A one-dimensional cluster A₂B₂C with contact forces

The real line holds two bosons A of mass 5, two bosons B of mass 1 and one particle C of mass 1. H = Σpᵢ²/2mᵢ + Σgᵢⱼδ(xᵢ − xⱼ) over ten pairs (ħ = 1), where g(AA) = −2, g(AB) = −4, g(AC) = −2, g(BB) = −2 and g(BC) = −3. Is A₂B₂C stable, and where is the bottom E of its spectrum?

Decimal bounds, including those on the margin of stability, are rounded outwards (lower ones down, upper ones up). Percentages come from the printed bounds.

A pair of reduced mass μ has the cusp exp(−κ|x|), with κ = −μg: κ(AA) = 2 × 5/2 = 5, κ(AB) = 4 × 5/6 = 10/3, κ(AC) = 2 × 5/6 = 5/3, κ(BB) = 2 × 1/2 = 1 and κ(BC) = 3 × 1/2 = 3/2. So A₂ is bound at −½ × 5 × 2 = −5, AB is bound at −½ × 10/3 × 4 = −20/3, AC is bound at −½ × 5/3 × 2 = −5/3, B₂ is bound at −½ × 1 × 2 = −1 and BC is bound at −½ × 3/2 × 3 = −9/4.

Hall–Post: the internal kinetic energy is the sum of the pairs' relative ones with weights (mᵢ + mⱼ)/13, and each weight divides that pair's energy. That gives E ≥ −5/(10/13) − 4 × (20/3)/(6/13) − 2 × (5/3)/(6/13) − 1/(2/13) − 2 × (9/4)/(2/13) = −429/4 = −107.2500.

Barta: E is at least the least Hψ/ψ of any positive ψ. The product ψ of the ten cusps cancels every δ, and decays in each gap at the rate a = Σκ of the pairs spanning it. With vᵢ = −∂ᵢ ln ψ/mᵢ, the 16 orderings up to reflection have
ordering | a | v | Hψ/ψ = −Σ½mv² | probability, rounded to sum to 1
AABBC | 40/3, 50/3, 25/2, 19/3 | −8/3, −2/3, 25/6, 37/6, 19/3 | −2399/36 | 0.0808
AABCB | 40/3, 50/3, 25/2, 55/6 | −8/3, −2/3, 25/6, 10/3, 55/6 | −2705/36 | 0.0559
AACBB | 40/3, 50/3, 49/3, 55/6 | −8/3, −2/3, 1/3, 43/6, 55/6 | −3119/36 | 0.0428
ABABC | 40/3, 95/6, 25/2, 19/3 | −8/3, −5/2, 2/3, 37/6, 19/3 | −733/12 | 0.0851
ABACB | 40/3, 95/6, 25/2, 55/6 | −8/3, −5/2, 2/3, 10/3, 55/6 | −835/12 | 0.0588
ABBAC | 40/3, 95/6, 49/3, 19/3 | −8/3, −5/2, −1/2, 2, 19/3 | −613/12 | 0.0651
ABBCA | 40/3, 95/6, 49/3, 40/3 | −8/3, −5/2, −1/2, 3, 8/3 | −1559/36 | 0.0309
ABCAB | 40/3, 95/6, 95/6, 55/6 | −8/3, −5/2, 0, 4/3, 55/6 | −2425/36 | 0.0464
ABCBA | 40/3, 95/6, 95/6, 40/3 | −8/3, −5/2, 0, 5/2, 8/3 | −1505/36 | 0.0160
ACABB | 40/3, 49/3, 49/3, 55/6 | −8/3, −3, 0, 43/6, 55/6 | −3239/36 | 0.0436
ACBAB | 40/3, 49/3, 95/6, 55/6 | −8/3, −3, 1/2, 4/3, 55/6 | −2479/36 | 0.0450
BAABC | 55/6, 95/6, 25/2, 19/3 | −55/6, −4/3, 2/3, 37/6, 19/3 | −3119/36 | 0.1238
BAACB | 55/6, 95/6, 25/2, 55/6 | −55/6, −4/3, 2/3, 10/3, 55/6 | −3425/36 | 0.0855
BABAC | 55/6, 95/6, 49/3, 19/3 | −55/6, −4/3, −1/2, 2, 19/3 | −2759/36 | 0.0947
BACAB | 55/6, 95/6, 95/6, 55/6 | −55/6, −4/3, 0, 4/3, 55/6 | −1115/12 | 0.0338
BBAAC | 55/6, 49/3, 49/3, 19/3 | −55/6, −43/6, 0, 2, 19/3 | −391/4 | 0.0918
The least value, in BBAAC, proves E ≥ −391/4 = −97.7500. The probabilities go as 1/Πa, halved for ABCBA and BACAB with no separate mirror image, and averaging with their unrounded values gives E ≤ −76.2932.

The v need not be a gradient. Squaring ∂ᵢ + mᵢvᵢ proves E ≥ −max Σ½mv² whenever the separation speeds of two neighbours, before and after their exchange, add up to at least −2g: 4 for AA, 8 for AB, 4 for AC, 4 for BB and 6 for BC. The optimum rounds to this, with v reversed and negated in mirror images.
ordering | v | Σ½mv²
AABBC | −2.8, −0.8, 4.29, 6.29, 7.48 | 78.1593
AABCB | −2.74, −0.74, 4.2, 4.18, 8.99 | 78.10425
AACBB | −2.6, −0.6, 0.67, 6.69, 8.69 | 78.16055
ABABC | −3.35, −1.87, 1.04, 6.23, 7.23 | 78.0516
ABACB | −3.26, −1.95, 1.11, 3.84, 8.84 | 77.9961
ABBAC | −3.7, −2.05, −0.05, 2.76, 6.74 | 78.0853
ABBCA | −3.84, −2.16, −0.16, 3.58, 3.6 | 78.0178
ABCAB | −3.46, −1.99, 0.74, 2.01, 8.45 | 77.98435
ABCBA | −3.82, −2.26, 0, 2.26, 3.82 | 78.0696
ACABB | −2.79, −2.42, 0.31, 6.38, 8.38 | 78.0931
ACBAB | −3.25, −3.07, 0.2, 2.13, 8.45 | 78.1822
BAABC | −7.99, −1.47, 0.53, 6, 6.65 | 78.1358
BAACB | −8.04, −1.35, 0.65, 3.07, 8.42 | 78.09395
BABAC | −8.31, −1.96, −0.12, 2.41, 6.23 | 78.06595
BACAB | −8.11, −1.58, 0, 1.58, 8.11 | 78.2541
BBAAC | −8.26, −6.26, −0.1, 1.9, 5.53 | 78.04805
In BAABC, for instance, BA has 6.52 + 1.48 = 8 with ABABC, AA has 2 × 2 = 4, AB has 5.47 + 2.53 = 8 with BABAC and BC has 0.65 + 5.35 = 6 with BAACB. Hence E ≥ −78.2541.

For an upper bound, let the rate in a gap depend freely on the two groups that it separates: a = 14.9 for A–AB₂C, 8.5 for B–A₂BC, 6.5 for C–A₂B₂, 16.9 for A₂–B₂C, 16.9 for AB–ABC, 17.3 for AC–AB₂, 15.3 for B₂–A₂C and 12.5 for BC–A₂B.
ordering | probability, rounded to sum to 1 | v | Σ½mv² | contacts Σga
AABBC | 0.0750 | −2.98, −0.4, 4.4, 6, 6.5 | 71.41 | −29.8 − 67.6 − 25 − 19.5 = −141.9
AABCB | 0.0573 | −2.98, −0.4, 4.4, 4, 8.5 | 76.41 | −29.8 − 67.6 − 37.5 − 25.5 = −160.4
AACBB | 0.0469 | −2.98, −0.4, 1.6, 6.8, 8.5 | 83.13 | −29.8 − 33.8 − 45.9 − 17 = −126.5
ABABC | 0.0750 | −2.98, −2, 0.88, 6, 6.5 | 65.26 | −59.6 − 67.6 − 50 − 19.5 = −196.7
ABACB | 0.0573 | −2.98, −2, 0.88, 4, 8.5 | 70.26 | −59.6 − 67.6 − 25 − 25.5 = −177.7
ABBAC | 0.0542 | −2.98, −2, −0.4, 2.16, 6.5 | 57.07 | −59.6 − 33.8 − 69.2 − 13 = −175.6
ABBCA | 0.0236 | −2.98, −2, −0.4, 2.4, 2.98 | 49.36 | −59.6 − 33.8 − 51.9 − 29.8 = −175.1
ABCAB | 0.0424 | −2.98, −2, 0, 1.68, 8.5 | 67.38 | −59.6 − 50.7 − 33.8 − 34 = −178.1
ABCBA | 0.0121 | −2.98, −2, 0, 2, 2.98 | 48.40 | −59.6 − 50.7 − 50.7 − 59.6 = −220.6
ACABB | 0.0458 | −2.98, −2.4, 0.4, 6.8, 8.5 | 84.73 | −29.8 − 34.6 − 61.2 − 17 = −142.6
ACBAB | 0.0414 | −2.98, −2.4, 0.4, 1.68, 8.5 | 68.34 | −29.8 − 51.9 − 67.6 − 34 = −183.3
BAABC | 0.1314 | −8.5, −1.68, 0.88, 6, 6.5 | 84.24 | −34 − 33.8 − 50 − 19.5 = −137.3
BAACB | 0.1005 | −8.5, −1.68, 0.88, 4, 8.5 | 89.24 | −34 − 33.8 − 25 − 25.5 = −118.3
BABAC | 0.0950 | −8.5, −1.68, −0.4, 2.16, 6.5 | 76.05 | −34 − 67.6 − 69.2 − 13 = −183.8
BACAB | 0.0372 | −8.5, −1.68, 0, 1.68, 8.5 | 86.36 | −34 − 33.8 − 33.8 − 34 = −135.6
BBAAC | 0.1049 | −8.5, −6.8, −0.4, 2.16, 6.5 | 92.43 | −17 − 61.2 − 34.6 − 13 = −125.8
The unrounded entries give E ≤ −77.1914, and sums of 3, 8 and 24 such functions, with identical particles told apart and then symmetrized, give −77.3399, −77.4442 and −77.5009 (2.6 s).

Against E ≤ −77.5009, relative gaps are 38% for Hall–Post, 26% for Barta and 0.77% for the unrounded v, whose bound is −78.0954 (30 ms). Uncertified, the optimum's multipliers (and the trial state) give probability 0.141 (0.135) to BAABC, 0.122 (0.112) to BBAAC and 0.111 (0.102) to BAACB, the trial state's three likeliest orderings, while ⟨δ⟩ is 8.02 (8.33) for AA, 5.76 (5.68) for AB, 4.34 (4.38) for AC, 4.04 (3.97) for BB and 3.77 (3.70) for BC.

The same bound on the fragments gives thresholds of at least −53.8361 for C + A₂B₂, at least −39.5674 for B + A₂BC, at least −31.7608 for A + AB₂C, at least −27.8753 for BC + A₂B, at least −20.3118 for AB + ABC, at least −19.2062 for AC + AB₂, at least −12.2074 for A₂ + B₂C and at least −11.6893 for B₂ + A₂C. So A₂B₂C is stable, by at least 23.6648, or about 31% of |E|.